Relaxation rate of a kinetically constrained spin chain

In equilibrium the sites of an infinite chain independently hold 0 or 1, with probabilities 2/3 and 1/3. Site i is redrawn at rate 1 in the surroundings 0·00, 0·10, 0·11, 1·01, 1·11 (the dot is site i), and is frozen otherwise. Bound the generator's gap Δ.

All bounds are rounded outwards (lower ones down, upper ones up). The percentage width comes from the printed bounds.

Minus the generator is H = Σhᵢ, where hᵢ = g(1 − average over site i), and the rate g depends on the context, which is written with a dot for that site. A site with 11 on its right is always mobile, so that string can spread to free any site, and only constants are invariant.

On 2 free sites (in parentheses) between fixed ones, the nonzero blocks of H are
0(00,01,10,11)00 (and 1 more with this spectrum): [[2,−1,−1,0], [−2,3,0,−1], [−2,0,2,0], [0,−2,0,2]]/3, characteristic polynomial x(x − 1)(3x² − 6x + 2), eigenvalues 0, (3 − √3)/3, 1, (3 + √3)/3
0(00,01,10,11)01 (and 1 more with this spectrum): [[1,0,−1,0], [0,1,0,−1], [−2,0,3,−1], [0,−2,−2,4]]/3, characteristic polynomial x(x − 1)(3x² − 6x + 1), eigenvalues 0, (3 − √6)/3, 1, (3 + √6)/3
0(00,01,11)10: [[1,−1,0], [−2,3,−1], [0,−2,2]]/3, characteristic polynomial x(9x² − 18x + 7), eigenvalues 0, (3 − √2)/3, (3 + √2)/3
1(00,01)00 (and 1 more with this spectrum): [[1,−1], [−2,2]]/3, eigenvalues 0, 1
1(00,01,10,11)11: [[2,−1,−1,0], [−2,3,0,−1], [−2,0,3,−1], [0,−2,−2,4]]/3, eigenvalues 0, 1 (×2), 2

On 3 free sites, the slowest blocks of H are
1(000,001,010,011,101,110,111)01: [[1,0,−1,0,0,0,0], [0,2,0,−1,−1,0,0], [−2,0,3,−1,0,0,0], [0,−2,−2,5,0,0,−1], [0,−2,0,0,2,0,0], [0,0,0,0,0,1,−1], [0,0,0,−2,0,−2,4]]/3, characteristic polynomial x(729x⁶ − 4374x⁵ + 9720x⁴ − 9936x³ + 4617x² − 810x + 46), eigenvalues 0, 0.120, 0.163, 0.844, 1.18, …
1(000,001,011,100,101,110,111)10: [[1,−1,0,0,0,0,0], [−2,4,−1,0,−1,0,0], [0,−2,3,0,0,0,−1], [0,0,0,2,−1,−1,0], [0,−2,0,−2,5,0,−1], [0,0,0,−2,0,2,0], [0,0,−2,0,−2,0,4]]/3, characteristic polynomial x(x − 1)(9x² − 15x + 2)(27x³ − 117x² + 144x − 46), eigenvalues 0, (5 − √17)/6, 0.497, 1, 1.41, …

Upper bounds. A test function Σₓe^(ikx)uₓ gives Δ ≤ f/S, its Dirichlet form over its variance, per site. Below, [w] is 1 where the string w occurs and 0 elsewhere. For u = [101010] at k = π, f sums probability × rate × |change|² over one direction of each move that contributes: 1010(1→0)00 16/2187 × 2/3 × 1; 001(1→0)01010 32/19683 × 2/3 × 1; 00101(1→0)01010 64/177147 × 2/3 × 1; 10101(1→0)0100 32/59049 × 2/3 × 1; 10101(1→0)01010 32/177147 × 2/3 × 4; 10101(1→0)01011 16/177147 × 2/3 × 1; 10101(1→0)011 8/19683 × 2/3 × 1; 10101(1→0)11 4/6561 × 2/3 × 1; 1101(1→0)01010 16/59049 × 2/3 × 1; 11(1→0)01010 8/6561 × 2/3 × 1. S is the Fourier sum of the covariances at all distances, and both come from unrounded values. The best few distinct bounds from each length of string, with k the best multiple of π/2 or π/3 for each u:
u | mean | covariance at distance 0, 1, … | k | S | f | Δ ≤
[0] | 2/3 | 2/9 | 0 | 2/9 | 34/243 | 17/27
[10] | 2/9 | 14/81, −4/81 | π | 22/81 | 34/243 | 17/33
[11] | 1/9 | 8/81, 2/81 | 0 | 4/27 | 8/81 | 2/3
[010] | 4/27 | 92/729, −16/729, 8/729 | π | 140/729 | 28/243 | 3/5
[100] | 4/27 | 92/729, −16/729, −16/729 | π | 92/729 | 56/729 | 14/23
[1010] | 4/81 | 308/6561, −16/6561, 56/6561, −16/6561 | π | 484/6561 | 284/6561 | 71/121
[01010] | 8/243 | 0.0318, −64/59049, 368/59049, −64/59049, … | π | 2936/59049 | 56/2187 | 189/367
[101010] | 8/729 | 0.0109, −64/531441, 0.00232, −64/531441, … | π | 9064/531441 | 4664/531441 | 53/103
Optimizing u on 2, 3, 7, 9 sites (2, 4, 64, 256 parameters, 0.5 s) gives Δ ≤ 0.510, 0.497, 0.286, 0.260 at k = π, 11π/16, π, π.

Lower bounds. Let εₘ be the least nonzero level of m consecutive terms with the worst fixed boundary. Terms more than 2 apart commute, so their products are ≥ 0, and ‖h‖ ≤ 1. Squaring the block and adding its translates, as Knabe did, then gives Δ ≥ (mεₘ − 2²)/(m − 2), which no length below makes positive. More flexibly, a semidefinite program makes Σᵢⱼhᵢhⱼ/(m − |i − j|) − γΣhᵢ/m + Y⊗1 − 1⊗Y ≥ 0 on the block, where Y acts on the excited states of m − 1 terms, within each class of strings that they connect. Over all translates Y cancels and only distant products are missing, so H² ≥ γH and Δ ≥ γ.
m | largest matrix | εₘ ≥ | that boundary | unknowns in Y | γ | seconds
3 | 8 | 0.1203 | 1…01 | 35 | fails (≈ −0.63) | 0.03
4 | 16 | 0.0762 | 1…10 | 196 | fails (≈ −0.084) | 0.05
5 | 32 | 0.0737 | 1…01 | 916 | 0.0329 | 0.5
6 | 64 | 0.0655 | 0…01 | 3906 | 0.0335 | 14
7 | 128 | 0.0584 | 1…01 | – | not run | 0.06
8 | 256 | 0.0540 | 0…01 | – | not run | 0.3

What mattered at m = 5. Each version of that inequality is limited by a worst block state (uncertified), whose products at distance 0, 1, … add up to about the best γ, in units of its energy. With Y = 0 it has 39, 7, 45, 7, 2% of its energy on successive terms, whereas Y forces equal shares.
version | % of its energy in the leading contexts | products by distance | γ
Y = 0 | 1·01: 43, 0·00: 25, 1·11: 15, 0·10: 11, the rest: 6 | 1.000, −0.128, −1.323, 0.032, 0.012 | none
no products beyond distance 2 | 0·00: 65, 1·01: 14, 0·10: 12, 0·11: 6, the rest: 3 | 1.000, −0.384, −0.859 | none
full | 1·01: 44, 0·10: 43, 0·00: 9, 1·11: 2, the rest: 2 | 1.0000, −1.0368, 0.0596, 0.0088, 0.0014 | 0.0329

So 0.0335 ≤ Δ ≤ 0.260, a width of 87% of the upper bound.